A ladder of bounds on the lowest ¹A₁, ³B₂ and ¹B₂ levels of LiH₂³⁺ (isosceles triangle with apex angle 120°, R = 0.8 bohr)

Two electrons move in the continuum around fixed nuclei: H(1) and H(2) are each a distance R from Li, at an angle of 120°, where R = 0.8. In atomic units Ĥ = h₁ + h₂ + 1/r₁₂, with h = −∇²/2 − 1/r_H(1) − 3/r_Li − 1/r_H(2). Energies omit the nuclear repulsion, 2·3/0.8 + 1/1.386 ≈ 8.222. The point group is C2v, with H(1) at (0, 0.69, −0.24), Li at (0, 0, 0.16) and H(2) at (0, −0.69, −0.24). In each of the sectors ¹A₁ (totally symmetric), ³B₂ (transforming like y) and ¹B₂, the levels are E₀ ≤ E₁ ≤ …, with each multiplet counted once. Enclose E₀.

Bounds are rounded outwards (lower ones and ρ down, upper ones up). Percentage gaps come from the printed numbers.

The simplest bound unites the centres. With the hydrogen-like g_A = −∇²/2 − 5/r_A, h = (1/5)g_H(1) + (3/5)g_Li + (1/5)g_H(2), so dropping the repulsion and filling each g's shells gives at least −25 for singlets (1s²) and −15.625 for triplets (1s 2s). The states of h below −0.62 are counted by the eigenvalues above 1 of its Birman–Schwinger kernel. Expanding that in 1950 Sturmians, with a bound on the rest, shows that eigenvalue number 31 is at most 0.917, so there are only 30: 13×a₁ + 7×b₂ + 7×b₁ + 3×a₂. Gaussian orbitals |i⟩ approximate those, and 6×a₁ + 3×b₁ + 3×b₂ + a₂ more allow for correlation. Bounds on their residuals prove h ≥ Σ eᵢ|i⟩⟨i| − 0.62(1 − P), where P projects on all 43. These are the main ones used below, with their radius about the centre of charge, their mean inverse distance from each kind of centre (which shows where they sit) and their e:

orbital | √⟨r²⟩ | ⟨1/r_H(1)⟩ | ⟨1/r_Li⟩ | e
1a₁ | 0.564 | 1.28 | 3.04 | −6.996
1b₂ | 1.15 | 1.28 | 1.10 | −3.206
2a₁ | 1.23 | 1.03 | 1.16 | −2.897
3a₁ | 1.7 | 0.68 | 0.97 | −2.343
4a₁ | 2.2 | 0.65 | 0.59 | −1.480
2b₂ | 2.2 | 0.58 | 0.57 | −1.429
3b₂ | 2.7 | 0.53 | 0.51 | −1.370
4b₂ | 4.2 | 0.33 | 0.32 | −0.798

¹A₁ has 19·20/2 (a₁⊗a₁) + 10·11/2 (b₂⊗b₂) + 10·11/2 (b₁⊗b₁) + 4·5/2 (a₂⊗a₂) = 310 configurations. ³B₂ has 19·10 (a₁⊗b₂) + 10·4 (b₁⊗a₂) = 230 configurations. ¹B₂ has 19·10 (a₁⊗b₂) + 10·4 (b₁⊗a₂) = 230 configurations. Without repulsion a configuration has its bare energy, the sum of its e. A state with an electron outside P is only known to lie above −6.996 − 0.62 = −7.616, a ceiling on every bound from these orbitals. Bazley's projection restores part of the repulsion: by Cauchy–Schwarz, 1/r₁₂ is at least the operator that is (Q r₁₂ Q)⁻¹ on a set Q of configurations and 0 elsewhere, so that replacement lowers every level.

Alone in Q, a configuration is lifted by 1/⟨r₁₂⟩, which is less than its true ⟨1/r₁₂⟩, while the others stay at their bare energies. The lowest few are:

sector | configuration | bare | ⟨r₁₂⟩ | bare + 1/⟨r₁₂⟩ | ⟨1/r₁₂⟩
¹A₁ | (1a₁)² | −6.996 − 6.996 = −13.992 | 0.7042 | −12.57 | 1.92
¹A₁ | 1a₁ 2a₁ | −6.996 − 2.897 = −9.893 | 1.208 | −9.07 | 1.15
¹A₁ | 1a₁ 3a₁ | −6.996 − 2.343 = −9.339 | 1.563 | −8.70 | 0.909
¹A₁ | 1a₁ 4a₁ | −6.996 − 1.480 = −8.476 | 2.087 | −8.00 | 0.593
³B₂ | 1a₁ 1b₂ | −6.996 − 3.206 = −10.202 | 1.268 | −9.41 | 0.925
³B₂ | 1a₁ 2b₂ | −6.996 − 1.429 = −8.425 | 2.111 | −7.95 | 0.560
³B₂ | 1a₁ 3b₂ | −6.996 − 1.370 = −8.366 | 2.641 | −7.99 | 0.468
³B₂ | 1a₁ 4b₂ | −6.996 − 0.798 = −7.794 | 3.986 | −7.54 | 0.317
¹B₂ | 1a₁ 1b₂ | −6.996 − 3.206 = −10.202 | 1.094 | −9.29 | 1.19
¹B₂ | 1a₁ 2b₂ | −6.996 − 1.429 = −8.425 | 2.107 | −7.95 | 0.574
¹B₂ | 1a₁ 3b₂ | −6.996 − 1.370 = −8.366 | 2.623 | −7.98 | 0.520
¹B₂ | 1a₁ 4b₂ | −6.996 − 0.798 = −7.794 | 3.984 | −7.54 | 0.322

With Q made of all configurations of the lowest orbitals (37 s in all), each sector's first two levels are bounded as follows:

orbitals | size of Q in ¹A₁ | E₀ ≥ | E₁ ≥ | size of Q in ³B₂ | E₀ ≥ | E₁ ≥ | size of Q in ¹B₂ | E₀ ≥ | E₁ ≥
1 | 1 | −12.573 | −9.893 | 0 | −10.202 | −8.425 | 0 | −10.202 | −8.425
2 | 2 | −12.563 | −9.893 | 1 | −9.414 | −8.425 | 1 | −9.289 | −8.425
3 | 4 | −12.537 | −9.339 | 2 | −9.410 | −8.425 | 2 | −9.287 | −8.425
4 | 5 | −12.533 | −9.339 | 2 | −9.410 | −8.425 | 2 | −9.287 | −8.425
6 | 12 | −12.499 | −9.032 | 4 | −9.398 | −8.425 | 4 | −9.283 | −8.425
9 | 18 | −12.496 | −9.029 | 13 | −9.380 | −7.978 | 13 | −9.253 | −7.965
13 | 34 | −12.489 | −9.003 | 21 | −9.380 | −7.978 | 21 | −9.253 | −7.964
30 | 153 | −12.473 | −8.992 | 112 | −9.372 | −7.966 | 112 | −9.242 | −7.953
36 | 211 | −12.437 | −8.956 | 167 | −9.346 | −7.949 | 167 | −9.192 | −7.932
43 | 310 | −12.307 | −8.901 | 230 | −9.323 | −7.943 | 230 | −9.156 | −7.926

For a normalized ψ of K symmetrized correlated Gaussians, λ = ⟨Ĥ⟩ is an upper bound and r = (Ĥ − λ)ψ is the residual. If λ < ρ ≤ E₁, then (Ĥ − E₀)(Ĥ − ρ) ≥ 0, which gives Temple's E₀ ≥ λ − ‖r‖²/(ρ − λ). Even with half its kinetic energy, h is certified to stay above −11.8. So with T the electrons' kinetic energy and any s > 0, Ĥ + c ≥ (T + s)/2 for c = 23.6 + s/2. Dividing the product by Ĥ + c discounts the residual's short wavelengths, and gives the weighted bound E₀ ≥ λ − μ(ρ + c)/(ρ − λ) for a certified μ ≥ 2⟨r|(T + s)⁻¹|r⟩. Both norms are rounded up far enough to cover the rounding of λ.

¹A₁ has ρ = −8.901, s = 5 and c = 26.1:

K | λ | ‖r‖² | μ | Temple's bound | weighted bound | seconds
4 | −12.141 | 25.8 | 0.142 | −20.11 | −12.895 | 0.3
8 | −12.193 | 12.3 | 0.0325 | −15.93 | −12.363 | 0.6
16 | −12.2046 | 7.89 | 0.00751 | −14.60 | −12.2437 | 1.5
32 | −12.20734 | 2.49 | 0.000705 | −12.961 | −12.21101 | 3.3
64 | −12.207597 | 0.920 | 5.84×10⁻⁵ | −12.486 | −12.207901 | 8.2
128 | −12.2076163 | 0.478 | 6.30×10⁻⁶ | −12.353 | −12.2076491 | 24
256 | −12.20761827 | 0.270 | 9.15×10⁻⁷ | −12.2893 | −12.20762303 | 86

In the last row ρ − λ = 3.30661827, so the weighted bound subtracts 9.15×10⁻⁷·17.199/3.30661827 ≤ 0.00000476.

³B₂ has ρ = −7.943, s = 5 and c = 26.1:

K | λ | ‖r‖² | μ | Temple's bound | weighted bound | seconds
4 | −9.236 | 16.2 | 0.131 | −21.8 | −11.076 | 0.2
8 | −9.291 | 10.4 | 0.0417 | −17.01 | −9.853 | 0.5
16 | −9.307 | 5.44 | 0.00943 | −13.30 | −9.433 | 1.2
32 | −9.3115 | 2.17 | 0.00130 | −10.90 | −9.3288 | 2.5
64 | −9.31209 | 0.957 | 0.000115 | −10.012 | −9.31362 | 6.6
128 | −9.312134 | 0.437 | 1.62×10⁻⁵ | −9.632 | −9.312349 | 20
256 | −9.3121392 | 0.222 | 2.66×10⁻⁶ | −9.475 | −9.3121745 | 78

In the last row ρ − λ = 1.3691392, so the weighted bound subtracts 2.66×10⁻⁶·18.157/1.3691392 ≤ 0.0000353.

¹B₂ has ρ = −7.926, s = 5 and c = 26.1:

K | λ | ‖r‖² | μ | Temple's bound | weighted bound | seconds
4 | −9.038 | 17.0 | 0.137 | −24.4 | −11.278 | 0.3
8 | −9.091 | 11.1 | 0.0493 | −18.62 | −9.861 | 0.6
16 | −9.111 | 6.09 | 0.00992 | −14.26 | −9.264 | 1.2
32 | −9.1155 | 2.64 | 0.00152 | −11.34 | −9.1388 | 2.8
64 | −9.11616 | 1.15 | 0.000168 | −10.083 | −9.11873 | 7.5
128 | −9.116220 | 0.533 | 2.22×10⁻⁵ | −9.565 | −9.116559 | 23
256 | −9.1162269 | 0.249 | 3.50×10⁻⁶ | −9.326 | −9.1162804 | 88

In the last row ρ − λ = 1.1902269, so the weighted bound subtracts 3.50×10⁻⁶·18.174/1.1902269 ≤ 0.0000535.

Here are the lower bounds together. In brackets is each one's gap to the best upper bound, relative to the ionization energy (the ion's ground energy, from a separate trial function, less this level's upper bound: −6.995 + 12.207 = 5.212 for ¹A₁, −6.995 + 9.312 = 2.317 for ³B₂, −6.995 + 9.116 = 2.121 for ¹B₂).

method | ¹A₁ | ³B₂ | ¹B₂
united centres | −25 (245%) | −15.625 (272%) | −25 (749%)
bare | −13.992 (34%) | −10.202 (38%) | −10.202 (51%)
Bazley, one configuration | −12.573 (7.0%) | −9.414 (4.4%) | −9.289 (8.1%)
Bazley, 43 orbitals | −12.307 (1.9%) | −9.323 (0.47%) | −9.156 (1.9%)
Temple | −12.2893 (1.6%) | −9.475 (7.0%) | −9.326 (9.9%)
weighted | −12.20762303 (0.000091%) | −9.3121745 (0.0015%) | −9.1162804 (0.0025%)
E₀ ∈ | [−12.20762303, −12.20761827] | [−9.3121745, −9.3121392] | [−9.1162804, −9.1162269]

³B₂ − ¹A₁ is in [2.89544377, 2.89548383], and the first row whose bound on ³B₂ proves that order is "bare". ¹B₂ − ¹A₁ is in [3.09133787, 3.09139613], and the first row whose bound on ¹B₂ proves that order is "bare". Adding at least 8.221 for the centres puts ¹A₁ above −3.987, at least 3.235 above separated ground-state Li⁺ + H⁺ + H⁺ (at most −(3 − 5/16)² ≤ −7.222, by a screened 1s² trial function). Adding at least 8.221 for the centres puts ³B₂ above −1.092, at least 3.908 above separated ground-state Li²⁺ + H + H⁺ (−9/2 − 1/2 = −5). The lowest triplet is ³B₂, as the same methods give ³A₁ ≥ −9.068, ³B₁ ≥ −8.799 and ³A₂ ≥ −7.900. The last trial functions have these means, which are not bounds (Σ runs over the electrons, and equivalent centres are averaged):

state | kinetic energy | r₁₂ | 1/r₁₂ | Σ1/r_H(1) | Σ1/r_Li
¹A₁ | 7.869 | 0.804 | 1.652 | 2.552 | 5.542
³B₂ | 6.716 | 1.38 | 0.850 | 2.474 | 3.977
¹B₂ | 6.674 | 1.31 | 0.977 | 2.387 | 3.998